Density-matrix bounds for singlet germylene (GeH₂) as the orbital space grows

The model geometry, chosen for the singlet, is C2v, with these bond lengths in Å: each Ge–H 1.60. Angle: H1–Ge–H2 91°. H(M) is the Coulomb Hamiltonian of 6 electrons in the 3 highest filled orbitals of restricted Hartree–Fock/def2-SVP and the first M − 3 of their MP2 natural virtual orbitals, with 14 inner orbitals (7 a₁, 1 a₂, 3 b₁, 3 b₂) kept full. This finite model is defined by its integrals in double precision, and its lower bounds say nothing about the continuum.

Orbitals (C2v labels; main atomic weights; outer means beyond the valence shells):
1 (a₁): σ(Ge–H); Ge 4s 59%, H 1s 37%
2 (b₂): σ(Ge–H); H 1s 59%, Ge 4p 40%
3 (a₁): on Ge; Ge 4p 60%, Ge 4s 24%
4 (b₂): σ*(Ge–H); Ge 4p 59%, H 1s 38%
5 (b₁): Ge 4pπ
6 (a₁): σ*(Ge–H); H 1s 46%, Ge 4p 36%
7 (a₁): outer Ge d
8 (b₂), 9 (a₁): outer
10 (b₁), 11 (a₂): outer Ge d
12 (a₁), 13 (b₂): outer
14 (a₁): outer Ge d
15 (b₂): outer H p

E(M) is its lowest singlet eigenvalue, in millihartree (mEh) from the Hartree–Fock determinant Φ, at −2076.2115 hartree. How tight are the lower bounds at M = 4, 5, 7, 8, 10, 13 and 15, and does a bound for one space hold in the next?

Energy bounds are rounded outwards (lower ones down, upper ones up), and the tabulated MP2, CCSD and CCSD(T) energies towards E. The gaps and percentages that follow come from the printed numbers, and are rounded up where marked ≤.

⟨H⟩ is linear in the one- and two-electron density matrices (the moments), so its minimum under conditions that every state obeys is a lower bound, here certified in interval arithmetic. The minimizing moments are called the optimum. With annihilators a, occupations n = a†a and their total N, ⟨B†B⟩ ≥ 0 for any linear combination B of monomials aa (D), a†a† (Q) or a†a (G). For aaa (T1) or a†aa (T2), the three-electron terms cancel in ⟨B†B + BB†⟩ ≥ 0. The moments are spin-invariant, and obey the sum rules ⟨X(N − 6)⟩ = ⟨XS_z⟩ = 0 for X = 1 or a†a.

The MP2 occupations of orbitals 4 to 15 are 0.020, 0.017, 0.013, 0.0074, 0.0053, 0.0050, 0.0044, 0.0041, 0.0032, 0.0026, 0.0015, 0.0013. Full CI gives the trial states Ψ, which are numerically exact.
M | determinants | totally symmetric singlet functions | distinct moments | E ≤
4 | C(4,3)² = 16 | 6 | 50 | −10.5296
5 | C(5,3)² = 100 | 18 | 70 | −26.2217
7 | C(7,3)² = 1,225 | 152 | 245 | −54.4321
8 | C(8,3)² = 3,136 | 358 | 403 | −60.1831
10 | C(10,3)² = 14,400 | 1,338 | 821 | −71.575
13 | C(13,3)² = 81,796 | 6,746 | 2,102 | −93.72
15 | C(15,3)² = 207,025 | 16,683 | 3,795 | −100.82

Lower bounds, each with its gap over the correlation energy −E(M) and its seconds (– was not run):
M | DQ | DQG | DQG+T1 | DQG+T1+T2
4 | −10.5297 (≤ 0.00095%, 0.04) | −10.5297 (≤ 0.00095%, 0.06) | −10.5297 (≤ 0.00095%, 0.07) | −10.5297 (≤ 0.00095%, 0.1)
5 | −32.10 (22%, 0.05) | −26.582 (1.4%, 0.1) | −26.3447 (0.47%, 0.1) | −26.2239 (0.0084%, 0.3)
7 | −147.0 (170%, 0.1) | −64.86 (19%, 0.2) | −57.08 (4.9%, 0.5) | −54.5674 (0.25%, 2.1)
8 | −188.0 (212%, 0.2) | −72.27 (20%, 0.4) | −65.20 (8.3%, 0.8) | −60.3826 (0.33%, 4.5)
10 | −273 (281%, 0.7) | −88.84 (24%, 1.1) | −82.67 (16%, 2.6) | −71.950 (0.52%, 24)
13 | −355 (279%, 5.6) | −109.54 (17%, 9.0) | −106.58 (14%, 23) | –
15 | −382 (279%, 32) | −116.12 (15%, 37) | – | –
At M = 4 there are only two holes, for which Q is exact.

At M = 5 (moments are uncertified), the DQG optimum violates T1, for example on orbitals 1 [σ(Ge–H)], 3 [on Ge], 4 [σ*(Ge–H)] and 5 [Ge 4pπ]. Take B₁ = a₅↑a₄↓a₄↑, B₂ = a₅↑a₃↓a₃↑ and B₃ = a₅↑a₃↑a₁↓ (braces are anticommutators).
rounded mean of | Ψ | DQG
{B₁†, B₁} = n₄↑n₄↓n₅↑ + (1−n₄↑)(1−n₄↓)(1−n₅↑) = 1 − n₄↑ − n₄↓ − n₅↑ + n₄↑n₄↓ + n₄↑n₅↑ + n₄↓n₅↑ | 0.96233 | 0.96344
{B₂†, B₂} = n₃↑n₃↓n₅↑ + (1−n₃↑)(1−n₃↓)(1−n₅↑) | 0.00711 | 0.00712
{B₃†, B₃} = n₁↓n₃↑n₅↑ + (1−n₁↓)(1−n₃↑)(1−n₅↑) | 0.00430 | 0.00409
{B₁†, B₂} = [n₅↑ + (1−n₅↑)]a†₄↑a†₄↓a₃↓a₃↑ = a†₄↑a†₄↓a₃↓a₃↑ | −0.07189 | −0.07362
{B₁†, B₃} = [n₅↑ + (1−n₅↑)]a†₄↑a†₄↓a₃↑a₁↓ = a†₄↑a†₄↓a₃↑a₁↓ | 0.00829 | 0.00945
{B₂†, B₃} = −[n₃↑n₅↑ − (1−n₃↑)(1−n₅↑)]a†₃↓a₁↓ = (1 − n₃↑ − n₅↑)a†₃↓a₁↓ | 0.00208 | 0.00225
For B = B₁ + 10B₂ − 7B₃, the last column gives ⟨B†B + BB†⟩ = 0.96344 + 100×0.00712 + 49×0.00409 − 20×0.07362 − 14×0.00945 − 140×0.00225 = −0.04385, against 0.03897 in Ψ. Alone, this 3×3 block gives E ≥ −26.527, closing 15% of the gap.

At M = 5, the DQG optimum violates T2, for example on orbitals 2 [σ(Ge–H)], 3 [on Ge] and 4 [σ*(Ge–H)]. Take B₁ = a†₄↓a₃↑a₂↑ and B₂ = a†₃↓a₄↑a₂↑.
rounded mean of | Ψ | DQG
{B₁†, B₁} = n₂↑n₃↑(1−n₄↓) + (1−n₂↑)(1−n₃↑)n₄↓ = n₄↓ + n₂↑n₃↑ − n₂↑n₄↓ − n₃↑n₄↓ | 0.9682 | 0.9681
{B₂†, B₂} = n₂↑(1−n₃↓)n₄↑ + (1−n₂↑)n₃↓(1−n₄↑) | 0.0055 | 0.0053
{B₁†, B₂} = −[n₂↑ + (1−n₂↑)]a†₃↑a†₃↓a₄↓a₄↑ = −a†₃↑a†₃↓a₄↓a₄↑ | 0.0719 | 0.0736
In the last column the cross term's size exceeds the Cauchy–Schwarz limit √(0.9681×0.0053) = 0.0716. For B = B₁ − 12B₂, ⟨B†B + BB†⟩ = 0.9681 + 144×0.0053 − 24×0.0736 = −0.0351, against 0.0346 in Ψ. Alone, this 2×2 block gives E ≥ −26.568, closing 3.9% of the gap.

At M = 7, the DQG optimum violates T1, for example on orbitals 1 [σ(Ge–H)], 5 [Ge 4pπ] and 6 [σ*(Ge–H)]. For B = a₆↓a₅↑a₁↑, {B†, B} = n₁↑n₅↑n₆↓ + (1−n₁↑)(1−n₅↑)(1−n₆↓) = 1 − n₁↑ − n₅↑ − n₆↓ + n₁↑n₅↑ + n₁↑n₆↓ + n₅↑n₆↓ has the mean 0.002 in Ψ, but −0.002 in that optimum. Alone, this inequality gives E ≥ −64.77, closing 0.9% of the gap.

At M = 7, the DQG optimum violates T2, for example on orbitals 1 [σ(Ge–H)] and 4, 6 [σ*(Ge–H)]. Take B₁ = a†₆↓a₄↑a₁↓ and B₂ = a†₄↓a₆↑a₁↓.
rounded mean of | Ψ | DQG
{B₁†, B₁} = n₁↓n₄↑(1−n₆↓) + (1−n₁↓)(1−n₄↑)n₆↓ = n₆↓ + n₁↓n₄↑ − n₁↓n₆↓ − n₄↑n₆↓ | 0.0135 | 0.0155
{B₂†, B₂} = n₁↓(1−n₄↓)n₆↑ + (1−n₁↓)n₄↓(1−n₆↑) | 0.0059 | 0.0003
{B₁†, B₂} = −[n₁↓ + (1−n₁↓)]a†₄↑a†₄↓a₆↓a₆↑ = −a†₄↑a†₄↓a₆↓a₆↑ | −0.0068 | −0.0066
In the last column the cross term's size exceeds the Cauchy–Schwarz limit √(0.0155×0.0003) = 0.0022. For B = B₁ + 2B₂, ⟨B†B + BB†⟩ = 0.0155 + 4×0.0003 − 4×0.0066 = −0.0097, against 0.0099 in Ψ. Alone, this 2×2 block gives E ≥ −64.72, closing 1.3% of the gap.

The best bounds enclose the fall in E at each step. The last two columns name the first trial state that lies below the smaller space's lower bound.
step | at least | at most | undercuts DQG | undercuts DQ
4 → 5 | −10.5297 − (−26.2217) = 15.692 | −10.5296 − (−26.2239) = 15.6943 | M = 5 | M = 5
5 → 7 | −26.2239 − (−54.4321) = 28.2082 | −26.2217 − (−54.5674) = 28.3457 | M = 7 | M = 7
7 → 8 | −54.5674 − (−60.1831) = 5.6157 | −54.4321 − (−60.3826) = 5.9505 | M = 10 | none here
8 → 10 | −60.3826 − (−71.575) = 11.1924 | −60.1831 − (−71.950) = 11.7669 | M = 13 | none here
10 → 13 | −71.950 − (−93.72) = 21.77 | −71.575 − (−106.58) = 35.005 | M = 13 | none here
13 → 15 | −106.58 − (−100.82) = −5.76, but 0 since the spaces are nested | −93.72 − (−116.12) = 22.4 | none here | none here
So a bound does not carry over: the best one for M = 4, 5, 7, 8 or 10 is provably false in the next space.

Floating-point approximations, and the side of E(M) on which the bounds put them:
M | MP2 | CCSD | CCSD(T)
4 | −7.5 above | −10.5296 undecided | −10.5296 undecided
5 | −15.7 above | −26.188 above | −26.199 above
7 | −35.9 above | −53.98 above | −54.284 above
8 | −40.7 above | −59.65 above | −60.013 above
10 | −51.1 above | −70.69 above | −71.32 above
13 | −67.8 above | −92.52 above | −93.41 above
15 | −73.5 above | −99.32 above | −100.46 above
With all 25 virtual orbitals, MP2 gives −84.1.